Eleven strictly correlated electrons in a Gaussian cloud

In continuous three-dimensional space, eleven electrons have a density ρ ∝ exp(−r²). Pairs at distance d repel with w = 1/√(d² + 1). V is the least mean repulsion of any plan, a joint distribution of the 11 positions with density ρ.

Bounds on V are rounded outwards (lower ones down, upper ones up), and percentages come from the printed numbers.

A first bound uses only ∫r²ρ = 11·1.5 = 16.5. As Σ_{i<j} d² = 11Σ|r_i|² − |Σr_i|², the mean d² of the 55 pairs is at most (1/5)·16.5 = 3.3, and since w is falling and convex in d², V is at least 55 times w at that d²: V ≥ 26.5.

Upper bounds. The mean number N(r) within r is 1, 2, … at r = 0.522, 0.682, 0.809, 0.923, 1.03, 1.14, 1.26, 1.40, 1.56, 1.80. Cut ρ into 2200 thin shells of equal weight, deal them into 200 equally likely configurations, optimize each one's angles and rotate it at random. Placing electrons at N(r) = t, 1 + t, 2 + t, … for 0 < t < 1 gives V ≤ 29.1403, the zigzag t, 2 − t, 2 + t, 4 − t, 4 + t, … gives 29.1206, and annealing the deal gives 29.1181 (7 s).

Lower bounds. Suppose w ≥ g = u(r) + u(r′) + Σ_{l≤L} K_l(r, r′) P_l(cos θ) at all radii and mutual angles θ, where each kernel K_l is positive semidefinite. Summed over all pairs and self-pairs, its term is a sum of squared multipole moments, which average at least those of ρ (zero for l > 0). So V ≥ 10∫ρu + ½∬ρρK₀ − ½Σ∫ρK_l(r, r). A semidefinite program finds g in 20 radial splines, and interval arithmetic checks it everywhere, lowering it slightly where needed. Gaps to the best plan are relative to its repulsion:
L | unknowns | V ≥ | gap | time | g at r = r′ = 1.1
0 | 210 | 23.3819 | 20% | 5 s | 0.414
1 | 420 | 28.3618 | 2.6% | 8 s | 0.540 + 0.173 cos θ
2 | 630 | 28.9841 | 0.46% | 10 s | 0.565 + 0.203 cos θ + 0.051 P₂
3 | 840 | 29.1110 | 0.024% | 13 s | 0.577 + 0.222 cos θ + 0.074 P₂ + 0.018 P₃
4 | 1050 | 29.1114 | 0.023% | 20 s | 0.577 + 0.223 cos θ + 0.075 P₂ + 0.019 P₃ + 0.001 P₄

So 29.1114 ≤ V ≤ 29.1181. What follows is uncertified.

The bound's derivative approximates the Kantorovich potential v = δV/δρ; a trap −v would balance the repulsion. The last three columns are averages over the best plan, for an electron at r and for the count within r:
r | N(r) | ρ | v − v(2.2) | outward force | distance to nearest neighbour | count's variance
0.29 | 0.19 | 1.8 | 2.84 | 0.68 | 0.83 | 0.15
0.43 | 0.59 | 1.6 | 2.72 | 0.96 | 0.85 | 0.24
0.64 | 1.71 | 1.3 | 2.48 | 1.4 | 0.91 | 0.21
0.78 | 2.76 | 1.1 | 2.27 | 1.6 | 0.87 | 0.23
0.91 | 3.89 | 0.86 | 2.06 | 1.7 | 0.87 | 0.31
1 | 4.70 | 0.73 | 1.91 | 1.7 | 1.0 | 0.21
1.1 | 5.61 | 0.59 | 1.74 | 1.8 | 1.0 | 0.25
1.3 | 7.30 | 0.36 | 1.38 | 1.8 | 1.1 | 0.37
1.4 | 8.03 | 0.28 | 1.21 | 1.7 | 1.2 | 0.54
1.6 | 9.20 | 0.15 | 0.872 | 1.6 | 1.3 | 0.37
2 | 10.49 | 0.036 | 0.266 | 1.4 | 1.6 | 0.25
2.2 | 10.76 | 0.016 | 0 | 1.3 | 1.8 | 0.18

How closely the rounded series for g follow w at r = r′ = 1.1:
θ | w | L = 1 | L = 2 | L = 4
15° | 0.961 | 0.707 | 0.807 | 0.876
30° | 0.869 | 0.690 | 0.773 | 0.823
45° | 0.765 | 0.662 | 0.721 | 0.750
60° | 0.673 | 0.627 | 0.660 | 0.671
75° | 0.598 | 0.585 | 0.597 | 0.598
90° | 0.541 | 0.540 | 0.540 | 0.540
105° | 0.497 | 0.495 | 0.492 | 0.496
120° | 0.465 | 0.454 | 0.457 | 0.464
150° | 0.426 | 0.390 | 0.421 | 0.425
180° | 0.414 | 0.367 | 0.413 | 0.411

Each program's dual is a relaxed pair distribution. In any plan 11 + 2⟨Σ_{i<j} P_l(cos θ)⟩ is a mean square, but these distributions need to keep it nonnegative only for l ≤ L:
l | L = 1 | L = 2 | L = 4 | plan
1 | 0.3 | 0.04 | 0.02 | 0.1
2 | −40 | 1.2 | 1.3 | 1.5
3 | 26 | −30 | 1.2 | 0.9
4 | 44 | 53 | 0.7 | 2.2
5 | −6 | 1.7 | 35 | 33
6 | −10 | 28 | 11 | 13

Some of the plan's configurations, as radii and angles from the outermost, with their repulsion before rounding:
2.4 at 0°, 1.4 at 137°, 1.4 at 112°, 1.3 at 107°, 1.2 at 87°, 1.0 at 73°, 1.0 at 71°, 0.93 at 154°, 0.75 at 48°, 0.71 at 44°, 0.23 at 146°: repulsion 29.0
2.0 at 0°, 1.6 at 139°, 1.5 at 112°, 1.4 at 105°, 1.3 at 84°, 1.1 at 74°, 1.0 at 72°, 0.89 at 151°, 0.69 at 53°, 0.64 at 48°, 0.34 at 143°: repulsion 29.2
2.1 at 0°, 1.6 at 137°, 1.5 at 121°, 1.3 at 96°, 1.2 at 84°, 1.1 at 77°, 0.95 at 70°, 0.87 at 148°, 0.77 at 58°, 0.60 at 35°, 0.41 at 142°: repulsion 29.1
2.1 at 0°, 1.7 at 138°, 1.5 at 121°, 1.2 at 84°, 1.2 at 94°, 1.1 at 77°, 0.95 at 70°, 0.84 at 148°, 0.75 at 60°, 0.57 at 33°, 0.46 at 141°: repulsion 29.1
1.8 at 0°, 1.8 at 124°, 1.6 at 134°, 1.5 at 91°, 1.2 at 77°, 1.1 at 83°, 0.86 at 71°, 0.84 at 146°, 0.78 at 62°, 0.52 at 141°, 0.50 at 41°: repulsion 29.2